The order of the levels of the field of an exponential charge

In the continuum in three dimensions, H = −½∇² + V(r) in atomic units, with V(r) = −1/r + (1/r + 0.25)e^(−0.5r). A level's label starts with its number of radial nodes plus ℓ + 1. In what order do the lowest levels come, and how short a proof does each step have?

Bounds are rounded outwards (lower ones down, upper ones up), and each staircase's heights away from the curve that it bounds, sometimes with an extra margin. Gaps between levels come from the printed numbers.

At a fixed energy ε, w = √r times the radial function obeys w″ = Qw in the variable ln r, with Q = (ℓ + ½)² + 2r²(V − ε). By Sturm's theorem its zeros count the sector's levels below ε, and raising Q can only remove zeros. So a staircase above Q can prove that one level is below ε, and a staircase below Q that the next is above. The table lists consecutive levels from a validated integration, with the running number of states, not counting spin. It then gives the gap to the next level, between the middles of their intervals and relative to the lower one's binding energy, a separating ε, and the fewest steps found for the two staircases, with at most 60 each and round radii.

level | E between | states | gap | ε | steps
1s | −0.1300 and −0.1299 | 1 | 38% | −0.1 | 6 + 3
2p | −0.08119 and −0.08118 | 4 | 24% | −0.072 | 10 + 11
2s | −0.06192 and −0.06191 | 5 | 20% | −0.053 | 13 + 9
3d | −0.04959 and −0.04958 | 10 | 15% | −0.046 | 13 + 16
3p | −0.04222 and −0.04221 | 13 | 18% | −0.038 | 16 + 25
3s | −0.03447 and −0.03446 | 14 | 11% | −0.0318 | 32 + 14
4f | −0.03064 and −0.03063 | 21 | 6.6% | −0.0296 | 21 + 38
4d | −0.02862 and −0.02861 | 26 | 11% | −0.027 | 25 + 32
4p | −0.02547 and −0.02546 | 29 | – | – | –

Three of these pairs of staircases are written out below. On a step of height ±k², let a be k times its length in ln r. Then y = w′/w becomes k(y + k tanh a)/(k + y tanh a) for +k², and k(y − k tan a)/(k + y tan a) for −k². A finite first step starts w at y = k, and the last step adds a zero if it's entered with y < −k. A wall is an infinitely high step, which starts w at zero or ends the count. Each row gives the radius where a step ends, its height (proved in interval arithmetic), a, the new y and the zeros so far. The proof itself uses unrounded a and y.

For 2p < −0.072, Q = 2.25 − 2r + 0.144r² + (2r + 0.5r²)e^(−0.5r), and a staircase above Q must give at least one zero:
r | height | a | y | zeros
2.35 | 2.26 | – | 1.503 | 0
3.3 | 0.65 | 0.2737 | 1.147 | 0
4.2 | −0.46 | 0.1636 | 0.8094 | 0
5.1 | −1.5 | 0.2378 | 0.4418 | 0
6.1 | −2.39 | 0.2768 | 0.002385 | 0
9.6 | −3.13 | 0.8023 | −1.825 | 0
11.5 | −1.42 | 0.2152 | −3.135 | 0
14.5 | 3.63 | 0.4416 | −7.391 | 0
22.5 | 30.16 | 2.413 | 6.124 | 1
∞ | wall | – | – | 1

For 2s > −0.072, Q = 0.25 − 2r + 0.144r² + (2r + 0.5r²)e^(−0.5r), and a staircase below Q must give at most one zero:
r | height | a | y | zeros
0.53 | 0.15 | – | 0.3873 | 0
1 | −0.09 | 0.1905 | 0.2638 | 0
1.5 | −0.48 | 0.2809 | 0.05756 | 0
1.95 | −0.92 | 0.2517 | −0.1862 | 0
2.45 | −1.47 | 0.2767 | −0.5547 | 0
3.1 | −2.24 | 0.3522 | −1.279 | 0
4 | −3.29 | 0.4623 | −3.366 | 0
11.5 | −5.66 | 2.512 | −0.8051 | 1
14 | −3.43 | 0.3643 | −1.812 | 1
17.5 | 0.58 | 0.1699 | −2.808 | 1
∞ | 9.37 | – | k ≈ 3.061 | 1

For 2s < −0.053, Q = 0.25 − 2r + 0.106r² + (2r + 0.5r²)e^(−0.5r), and a staircase above Q must give at least two zeros:
r | height | a | y | zeros
1.1 | 0.26 | – | 0.5099 | 0
1.7 | −0.2 | 0.1947 | 0.3443 | 0
2.25 | −0.77 | 0.2460 | 0.1129 | 0
2.8 | −1.43 | 0.2615 | −0.2021 | 0
3.4 | −2.17 | 0.2860 | −0.6619 | 0
4.2 | −3.02 | 0.3672 | −1.559 | 0
7.9 | −4.17 | 1.290 | 5.244 | 1
12.5 | −7.98 | 1.296 | −0.6304 | 1
15 | −5.82 | 0.4398 | −2.013 | 1
17.5 | −2.25 | 0.2312 | −3.459 | 1
21 | 5.01 | 0.4081 | −6.450 | 1
29.5 | 33.5 | 1.967 | 12.34 | 2
∞ | wall | – | – | 2

For 3d > −0.053, Q = 6.25 − 2r + 0.106r² + (2r + 0.5r²)e^(−0.5r), and a staircase below Q must give no zeros:
r | height | a | y | zeros
3.9 | 2.25 | – | 1.500 | 0
5.2 | 0.49 | 0.2014 | 1.150 | 0
6.4 | −0.86 | 0.1926 | 0.7802 | 0
7.7 | −1.91 | 0.2556 | 0.3652 | 0
13.5 | −2.69 | 0.9209 | −1.386 | 0
15.5 | −1.3 | 0.1575 | −1.943 | 0
18 | 0.78 | 0.1321 | −2.569 | 0
22 | 4.61 | 0.4309 | −3.299 | 0
∞ | 13.55 | – | k ≈ 3.681 | 0

For 3d < −0.046, Q = 6.25 − 2r + 0.092r² + (2r + 0.5r²)e^(−0.5r), and a staircase above Q must give at least one zero:
r | height | a | y | zeros
3.7 | 6.26 | – | 2.502 | 0
5 | 2.35 | 0.4616 | 1.856 | 0
6.1 | 0.4 | 0.1258 | 1.416 | 0
7.1 | −1.06 | 0.1563 | 1.030 | 0
8.2 | −2.18 | 0.2127 | 0.6182 | 0
9.4 | −3.13 | 0.2416 | 0.1678 | 0
13.5 | −3.84 | 0.7093 | −1.411 | 0
15.5 | −2.58 | 0.2219 | −2.211 | 0
17.5 | −0.54 | 0.08918 | −3.115 | 0
20 | 3.07 | 0.2340 | −4.586 | 0
23.5 | 10.06 | 0.5115 | −9.695 | 0
34 | 44.61 | 2.467 | 7.222 | 1
∞ | wall | – | – | 1

For 3p > −0.046, Q = 2.25 − 2r + 0.092r² + (2r + 0.5r²)e^(−0.5r), and a staircase below Q must give at most one zero:
r | height | a | y | zeros
1.65 | 1.24 | – | 1.114 | 0
2.3 | 0.43 | 0.2178 | 0.9194 | 0
2.85 | −0.36 | 0.1286 | 0.7025 | 0
3.4 | −1.19 | 0.1925 | 0.4353 | 0
3.9 | −1.96 | 0.1921 | 0.1537 | 0
4.5 | −2.88 | 0.2429 | −0.2609 | 0
5.1 | −3.75 | 0.2424 | −0.7651 | 0
5.9 | −4.82 | 0.3199 | −1.687 | 0
7 | −6.08 | 0.4215 | −4.029 | 0
15 | −8.31 | 2.197 | −0.01504 | 1
17 | −6.98 | 0.3307 | −0.9238 | 1
19 | −5.13 | 0.2519 | −1.683 | 1
21 | −2.53 | 0.1592 | −2.336 | 1
23.5 | 0.82 | 0.1019 | −3.040 | 1
27.5 | 6.05 | 0.3866 | −3.917 | 1
∞ | 16.82 | – | k ≈ 4.101 | 1